Exactly solvable pieces for the spin-5/2 Heisenberg model on the J₁–J₂ face-centred cubic lattice, J = (1, 1/2)

Spins 5/2 sit on the infinite J₁–J₂ face-centred cubic lattice. Its 3D cell has one site (A), and A(1,0,0) is A shifted by (1,0,0) cells. Each cell's nine bonds form two symmetry classes:
class 1, J₁ = 1: A–A(1,0,0), A–A(0,1,0), A–A(0,0,1), A–A(1,−1,0), A–A(1,0,1), A–A(0,1,1) (first neighbours, making a connected net)
class 2, J₂ = 1/2: A–A(1,1,1), A–A(1,−1,1), A–A(1,−1,−1) (second neighbours, making separate nets)
H = Σ J Sᵢ·Sⱼ counts each bond once, with ħ = 1. Bound the ground-state energy per site, e.

Decimal bounds are rounded outwards (lower ones down, upper ones up). Gaps and percentages come from the printed numbers.

Let cₖ be the mean of ⟨S·S⟩ over class k. The classes have 6 and 3 bonds per site, so e = 6c₁ + (3/2)c₂. An operator inequality on a small piece, averaged over its symmetry copies, constrains c₁ and c₂ in any state. Minimizing e under such constraints gives a lower bound. A piece's sites are numbered as listed, and a sum of spins shares its letter with its quantum number.

Single bonds allow −35/4 ≤ c₁, c₂ ≤ 25/4, so e ≥ −525/8, with the optimum c = (−35/4, −35/4).

Stars.
(a) On the twelve-arm star {A, A(1,0,0), A(−1,0,0), A(0,1,0), A(0,−1,0), A(0,0,1), A(0,0,−1), A(1,−1,0), A(−1,1,0), A(1,0,1), A(−1,0,−1), A(0,1,1), A(0,−1,−1)}, K = S₂+…+S₁₃ and T = S₁+K give S₁·K = (1/2)T(T+1) − (1/2)K(K+1) − 35/8, with minimum −155/2 at (K, T) = (30, 55/2) (next −75 at (29, 53/2), then −145/2 at (28, 51/2)). Its twelve bonds of class 1 give 12c₁ ≥ −155/2, which the last optimum's −105 violates.
(b) On the 18-arm star {A, A(1,0,0), A(−1,0,0), A(0,1,0), A(0,−1,0), A(0,0,1), A(0,0,−1), A(1,−1,0), A(−1,1,0), A(1,0,1), A(−1,0,−1), A(0,1,1), A(0,−1,−1), A(1,1,1), A(1,−1,1), A(1,−1,−1), A(−1,1,1), A(−1,1,−1), A(−1,−1,−1)}, K = S₂+…+S₁₉ and T = S₁+K give S₁·K = (1/2)T(T+1) − (1/2)K(K+1) − 35/8, with minimum −115 at (K, T) = (45, 85/2) (next −225/2 at (44, 83/2), then −110 at (43, 81/2)). Its twelve class-1 and six class-2 bonds give 12c₁ + 6c₂ ≥ −115, which the last optimum's −315/2 violates.
By (a) and (b), e = (1/4)(12c₁) + (1/4)(12c₁ + 6c₂) ≥ −155/8 − 115/4 = −385/8, now at c = (−155/24, −25/4).

Simplices.
(c) On the 6-site simplex {A, A(1,0,0), A(0,0,−1), A(1,−1,0), A(0,−1,−1), A(1,−1,−1)}, T = S₁+…+S₆ gives (the sum of all pairs' products among S₁, S₂, S₃, S₄, S₅, S₆) = (1/2)T(T+1) − 105/4, with minimum −105/4 at T = 0 (next −101/4 at 1, then −93/4 at 2). Its twelve class-1 and three class-2 bonds give 12c₁ + 3c₂ ≥ −105/4, which the last optimum's −385/4 violates.
By (c), e = (1/2)(12c₁ + 3c₂) ≥ −105/8, now at c = (−35/12, 35/12).

Complete multipartite pieces.
(d) On the triangular bipyramid {A(0,1,0), A(1,0,1), A(0,1,1), A, A(1,0,0)}, K = S₄+S₅ and T = S₁+S₂+S₃+K give S₁·S₂ + S₁·S₃ + S₁·K + S₂·S₃ + S₂·K + S₃·K = (1/2)T(T+1) − (1/2)K(K+1) − 105/8, with minimum −111/4 at (K, T) = (5, 1/2) (next −105/4 at (5, 3/2), then −95/4 at (5, 5/2)). Its bonds 1–3, 1–4, 1–5, 2–3, 2–4, 2–5, 3–4 (class 1) and 1–2, 3–5 (class 2) give 7c₁ + 2c₂ ≥ −111/4, which the last optimum's −175/12 satisfies.
They gain nothing, as c = (−35/12, 35/12) still satisfies all 13 inequalities kept for these pieces. The others aren't listed here.

Pieces with weighted inner bonds gain nothing, as c = (−287/108, 203/108) has the same energy and satisfies the earlier ones and all 692 inequalities kept for these pieces, which aren't listed here.

Trial states give upper bounds.
Put A up, reversing with each step along the third axis. Then 3 of 6 and 3 of 3 bonds are antiparallel, so c = (0, −25/4) and e ≤ −75/8 = −9.375.
On each antiparallel bond of class 1, with i up and j down, now apply exp(−2iθ SˣᵢSʸⱼ), and write s = sin θ, u = cos θ. These gates commute, and a partner of spin S shortens a site's mean spin by u^(2S). Summing 2S over a site's partners gives m = 30. With g = uᵐ⁻¹, a gated bond's ⟨S·S⟩ is multiplied by gᵢgⱼ + s(gᵢ + gⱼ), and any other's by u^(2S) for each partner that its ends don't share:
  c₁ = (25/8)u⁴⁰ − (25/8)u⁵⁸ − (25/4)su²⁹
  c₂ = −(25/4)u⁶⁰
At s = 0.04, c ≈ (−0.20096, −5.95686) and e ≤ −10.1410.

Each row keeps the pieces above it, except in the last column. Gaps run from the exact fractions above to the −10.1410 of the gated state, relative to its magnitude.
pieces added | inequalities kept for these pieces (the strongest for each left side) | e ≥ | gap | e ≥ from these and single bonds
single bonds | 4 | −65.6250 | 547% | −65.6250
stars | 4 | −48.1250 | 375% | −48.1250
simplices | 4 | −13.1250 | 29% | −13.1250
complete multipartite pieces | 13 | −13.1250 | 29% | −22.8750
pieces with weighted inner bonds | 692 | −13.1250 | 29% | −13.1250
The last column also rests on:
  11c₁ + 2c₂ ≥ −155/4, from equal weights on the complete multipartite graph of 1 + 1 + 2 + 2 sites {A, A(1,−1,0), A(1,0,0), A(0,−1,0), A(1,0,1), A(0,−1,−1)}
  64c₁ + 16c₂ ≥ −140, from weights 6 (3–4, 3–5, 3–6, 4–5, 4–6, 5–6), 5 (1–3, 1–4, 1–5, 1–6, 2–3, 2–4, 2–5, 2–6) and 4 (1–2) on the 6-site simplex {A, A(1,0,0), A(0,1,0), A(1,0,1), A(0,1,1), A(1,1,1)}
  for complete multipartite pieces, e = (9/16)(7c₁ + 2c₂) + (3/16)(11c₁ + 2c₂) ≥ −999/64 − 465/64 = −183/8
  for pieces with weighted inner bonds, e = (3/32)(64c₁ + 16c₂) ≥ −105/8
Of the inequalities kept in all rows together, 707 aren't printed above, as no bound in the table needs them.

So −13.1250 ≤ e ≤ −10.1410. With e ≤ −10.1410, single bonds and the lettered inequalities force −3.750 ≤ c₁ ≤ 0.498.

Varying J₂ alone also uses:
  6c₂ ≥ −40, from equal weights on the six-arm star {A, A(1,1,1), A(1,−1,1), A(1,−1,−1), A(−1,1,1), A(−1,1,−1), A(−1,−1,−1)}
  47c₁ ≥ −545/4, from weights 5 (1–2, 3–4, 5–6) and 4 (1–3, 1–4, 1–5, 1–6, 2–3, 2–4, 2–5, 2–6) on the 6-site piece {A, A(1,0,0), A(0,1,0), A(0,0,−1), A(1,−1,0), A(1,0,1)}
  87c₁ + 15c₂ ≥ −203, from weights 7 (1–2, 1–3, 2–3, 5–6, 5–7, 6–7) and 5 (1–4, 1–5, 1–6, 1–7, 2–4, 2–5, 2–6, 2–7, 3–4, 3–5, 3–6, 3–7) on the 7-site piece {A, A(1,0,0), A(0,1,0), A(0,0,−1), A(1,0,1), A(0,1,1), A(1,1,1)}
  123c₁ + 21c₂ ≥ −575/2, from weights 10 (1–2, 1–3, 2–3, 5–6, 5–7, 6–7) and 7 (1–4, 1–5, 1–6, 1–7, 2–4, 2–5, 2–6, 2–7, 3–4, 3–5, 3–6, 3–7) on the 7-site piece {A, A(1,0,0), A(0,1,0), A(0,0,−1), A(1,0,1), A(0,1,1), A(1,1,1)}
The bound is then a broken line:
J₂ | optimal c | e ≥
0 to 14/41 | (−545/188, 1855/564) | −1635/94 + (1855/188)J₂
14/41 to 10/29 | (−11/4, 29/12) | −33/2 + (29/4)J₂
10/29 to 1/2 | (−287/108, 203/108) | −287/18 + (203/36)J₂
1/2 to 2 | (−25/48, −20/3) | −25/8 − 20J₂